A particle in an undecomino with one partition

A B C D
E F G ·
H I J K

A to K are unit squares. A wall of zero thickness stands between A and E. Bound the lowest eigenvalue λ of the continuum −∇² in the lettered region, with ψ = 0 on its walls. Is the five-point finite-difference eigenvalue a bound here?

Bounds are rounded outwards (lower ones down, upper ones up). Gaps and percentages come from the printed bounds.

Enlarging the region lowers λ, so the enclosing 4×3 box gives λ ≥ π²(1/16 + 1/9) ≥ 1.713. Rounding it into a disc of the same area 11 also lowers it (Faber–Krahn), so λ ≥ 2.4048²π/11 ≥ 1.651. Along a wall-to-wall chord of length ℓ, the kinetic energy is at least π²/ℓ² per unit probability. Summed over the axis-parallel chords through a point, 1/ℓ² is 1/16 + 1/9 = 25/144 in B, C, I and J; 1/9 + 1/9 = 2/9 in F and G; 1/16 + 1/4 = 5/16 in H; 1/9 + 1/4 = 13/36 in E; 1/16 + 1 = 17/16 in A, D and K. So λ ≥ 25π²/144 ≥ 1.713.

The inscribed 2×3 rectangle BCFGIJ gives λ ≤ 13π²/36 ≤ 3.565. A better trial state mixes the normalized ground states of three rectangles, each extended by zero: u₁ on BCFGIJ (2×3, level 3.565), u₂ on EFGHIJ (3×2, level 3.565) and u₃ on ABCD (4×1, level 10.49). Where they overlap, (∫uᵢuⱼ, ∫∇uᵢ·∇uⱼ) is (0.656, 1.44) for u₁u₂; (0.303, 0.521) for u₁u₃. These are rounded to the safe side, and ψ = 10u₁ + 10u₂ + u₃ has ∫ψ² ≥ 338.26 and ∫|∇ψ|² ≤ 1021.91, so λ ≤ 3.022.

Hersch's method gives each shared edge its own number p, and adds p∫ψ² over that edge to the energy on one side and −p∫ψ² on the other, which changes nothing in total. Each square then separates into intervals with these Robin coefficients at their ends (∞ at walls), and λ is at least the lowest square's level. The table gives each interval's two coefficients and its ground state, with rounded constants and coordinates measured within the square, and adds up the exact levels, each rounded down.

square | x ends: ground state | y ends: ground state | level ≥
A | (∞, −2.75): sinh(2.73x) | (∞, ∞): sin(πy) | −7.435 + 9.869 = 2.434
B | (2.75, 0.35): sin(1.36x + 0.46) | (−0.8, ∞): sin(0.759(1−y)) | 1.855 + 0.576 = 2.431
C | (−0.35, 2.75): sin(0.883(1−x) + 0.31) | (−0.38, ∞): sin(1.28(1−y)) | 0.779 + 1.645 = 2.424
D | (−2.75, ∞): sinh(2.73(1−x)) | (∞, ∞): sin(πy) | −7.435 + 9.869 = 2.434
E | (∞, −1.27): sinh(0.925x) | (0.44, ∞): sin(1.81(1−y)) | −0.856 + 3.273 = 2.417
F | (1.27, 0.34): cos(1.13x − 0.84) | (0.47, 0.8): cos(1.06y − 0.42) | 1.284 + 1.128 = 2.412
G | (−0.34, ∞): sin(1.32(1−x)) | (0.33, 0.38): cos(0.818y − 0.38) | 1.738 + 0.669 = 2.407
H | (∞, −0.67): sin(0.963x) | (∞, −0.44): sin(1.23y) | 0.927 + 1.503 = 2.430
I | (0.67, 0.41): cos(0.989x − 0.60) | (∞, −0.47): sin(1.20y) | 0.977 + 1.431 = 2.408
J | (−0.41, 2.75): sin(0.817(1−x) + 0.29) | (∞, −0.33): sin(1.33y) | 0.667 + 1.761 = 2.428
K | (−2.75, ∞): sinh(2.73(1−x)) | (∞, ∞): sin(πy) | −7.435 + 9.869 = 2.434

Hence λ ≥ 2.407, set by G. Subdividing tightens this. Each row below uses the optimal p on its grid for the lower bound, and Rayleigh–Ritz with piecewise biquadratic functions for the upper one. Graded parts grow as 1:3:5:… from both ends.

parts per side | numbers p | functions | lower | upper | gap/upper | time
1 | 13 | 27 | 2.416 | 2.653 | 8.9% | 9 ms
2 equal | 70 | 141 | 2.473 | 2.613 | 5.4% | 20 ms
4 equal | 316 | 633 | 2.521 | 2.597 | 2.9% | 40 ms
8 equal | 1336 | 2673 | 2.550 | 2.589 | 1.5% | 0.1 s
8 graded | 1336 | 2673 | 2.566 | 2.584 | 0.70% | 0.1 s
16 graded | 5488 | 10977 | 2.5769 | 2.5822 | 0.21% | 0.8 s

The certificate's 2.407 closes 80% of the gap between the chords' 1.713 and the upper bound 2.5822.

On a box, the five-point Laplacian always underestimates λ. On this region it gives, in floating point:

spacing | inner points | eigenvalue | verdict
1/2 | 27 | 2.6809 | too high
1/3 | 73 | 2.6658 | too high
1/4 | 141 | 2.6506 | too high
1/6 | 343 | 2.6309 | too high
1/8 | 633 | 2.6196 | too high
1/12 | 1477 | 2.6074 | too high
1/16 | 2673 | 2.6011 | too high
1/24 | 6121 | 2.5947 | too high

So it is not a lower bound here.